Quantum free energy of a triple well at T = 1

With ħ and Boltzmann's constant 1, H = p²/2 + V on the whole line, and V = (1/4)x⁶ − (3/2)x⁴ + (9/4)x². Bound F = −T ln Z, where Z = tr e^(−H/T).

Bounds are rounded outwards (lower ones down, upper ones up), and the gaps between them come from the printed numbers, unless stated otherwise.

Take a Gaussian state centred at 0 with variances 3/5 in x and 5/4 in p. By Wick, ⟨x⁶⟩ = 81/25, ⟨x⁴⟩ = 27/25 and ⟨x²⟩ = 3/5, so ⟨H⟩ = 5/8 + 81/100 − 81/50 + 27/20 = 233/200. The variances' product is (n + ½)² = 3/4, and that Bose occupation n gives the entropy S = (n + 1)ln(n + 1) − n ln n ≈ 0.7939. Any state has ⟨H⟩ − TS ≥ F (Gibbs–Bogoliubov), so F ≤ 0.3711.

Oscillator states |n⟩ of frequency 4/3 have ⟨H⟩ ≈ 0.26367n³ − 0.87012n² + 1.6159n + 0.74202, whose lowest values are 0.742, 1.751, 2.603, 4.878, 10.159. By Peierls's inequality their Boltzmann factors sum to at most Z, so all those with n ≤ 39 together give F ≤ 0.3129.

From below, V = (51/256)x² − 625/1024 + P with P = ((1/4)x² + 1/16)(x² − 25/8)² ≥ 0. Dropping P lowers every level, and leaves a harmonic well with floor −625/1024 and ω² = 51/128. The floor plus T ln(2 sinh(ω/2T)), about −0.6104 − 0.4436, gives F ≥ −1.0540.

Golden–Thompson, tr e^(A+B) ≤ tr e^A e^B, puts F above its classical value: Z ≤ √(T/2π) ∫e^(−V/T). The first factor is 0.39894, and interval arithmetic puts the integral at most 2.672, so F ≥ −0.0639. Keeping ω²x²/2 with the kinetic energy, for ω = 3/4, Mehler's kernel gives Z ≤ √(ω/(2π sinh(ω/T))) ∫exp((κx² − V)/T) with κ = ω²/2 − Tω tanh(ω/2T) ≈ 0.01248. The first factor is 0.3810, and with κ unrounded the integral is at most 2.72085, so F ≥ −0.0360.

Jensen's inequality for paths about their centroid (Feynman–Hibbs) smears V with variance 1/(12T) = 1/12 into (1/4)x⁶ − (19/16)x⁴ + (101/64)x² + 365/2304. The same formula then bounds Z from below, with an integral of at least 2.1165, so F ≤ 0.1692. Binding paths to their centroid with frequency ω = 2 (Feynman–Kleinert) cuts the variance to v = (T/ω²)(u coth u − 1) ≈ 0.07826, where u = ω/2T, and adds T ln(sinh u/u) − ω²v/2 ≈ 0.00492. The potential is then about 0.25x⁶ − 1.207x⁴ + 1.615x² + 0.1552. Unrounded, it gives an integral of at least 2.129, so F ≤ 0.1633.

Another split, picked for its gap in a larger basis, is V = (10/3)x² − 338/27 + P with P = ((1/4)x² + 2/3)(x² − 13/3)². Now keep P, and let Π project on the harmonic well's lowest states. The levels of ΠHΠ bound F from above. Replacing P by the smaller PΠ(ΠPΠ)⁻¹ΠP (Bazley–Fox) bounds it from below, and changes only finitely many harmonic levels, so the rest sum exactly. Gaps are relative to the estimated mean energy above V's minimum, Δ ≈ 1.17.
states | F ≥ | F ≤ | gap/Δ | time
2 | −6.178 | 0.765 | 593% | <0.01 s
4 | −1.669 | 0.488 | 184% | <0.01 s
6 | 0.013 | 0.248 | 20% | <0.01 s
8 | 0.120 | 0.157 | 3.2% | <0.01 s
12 | 0.1343 | 0.1385 | 0.36% | <0.01 s
16 | 0.13568 | 0.13630 | 0.053% | <0.01 s
24 | 0.135914 | 0.135930 | 0.0014% | <0.01 s
32 | 0.1359179 | 0.1359184 | 4.3×10⁻⁵% | <0.01 s
With 12 states the first levels lie in [0.6774, 0.6783], [1.448, 1.455], [2.24, 2.26], [3.83, 3.86], [5.75, 5.83]. With the first split, 12 states would leave an unrounded gap of 18% of Δ. That split's harmonic bound beats the first row's lower bound.

These are the bounds on F over a range of temperatures, with each simple method's parameters chosen anew.
T | harmonic: F ≥ | classical: F ≥ | Mehler: F ≥ | 32 states | Gaussian: F ≤ | Peierls: F ≤ | Hibbs: F ≤ | Kleinert: F ≤
4 | −7.077 | −4.511 | −4.485 | [−4.400, −4.399] | −3.432 | −3.897 | −4.396 | −4.396
2 | −2.813 | −1.269 | −1.243 | [−1.119, −1.118] | −0.617 | −0.815 | −1.106 | −1.108
1 | −1.054 | −0.064 | −0.036 | [0.135, 0.136] | 0.372 | 0.313 | 0.170 | 0.164
1/2 | −0.344 | 0.306 | 0.333 | [0.562, 0.563] | 0.660 | 0.653 | 0.617 | 0.608
1/4 | −0.076 | 0.341 | 0.368 | [0.666, 0.667] | 0.716 | 0.716 | 0.733 | 0.709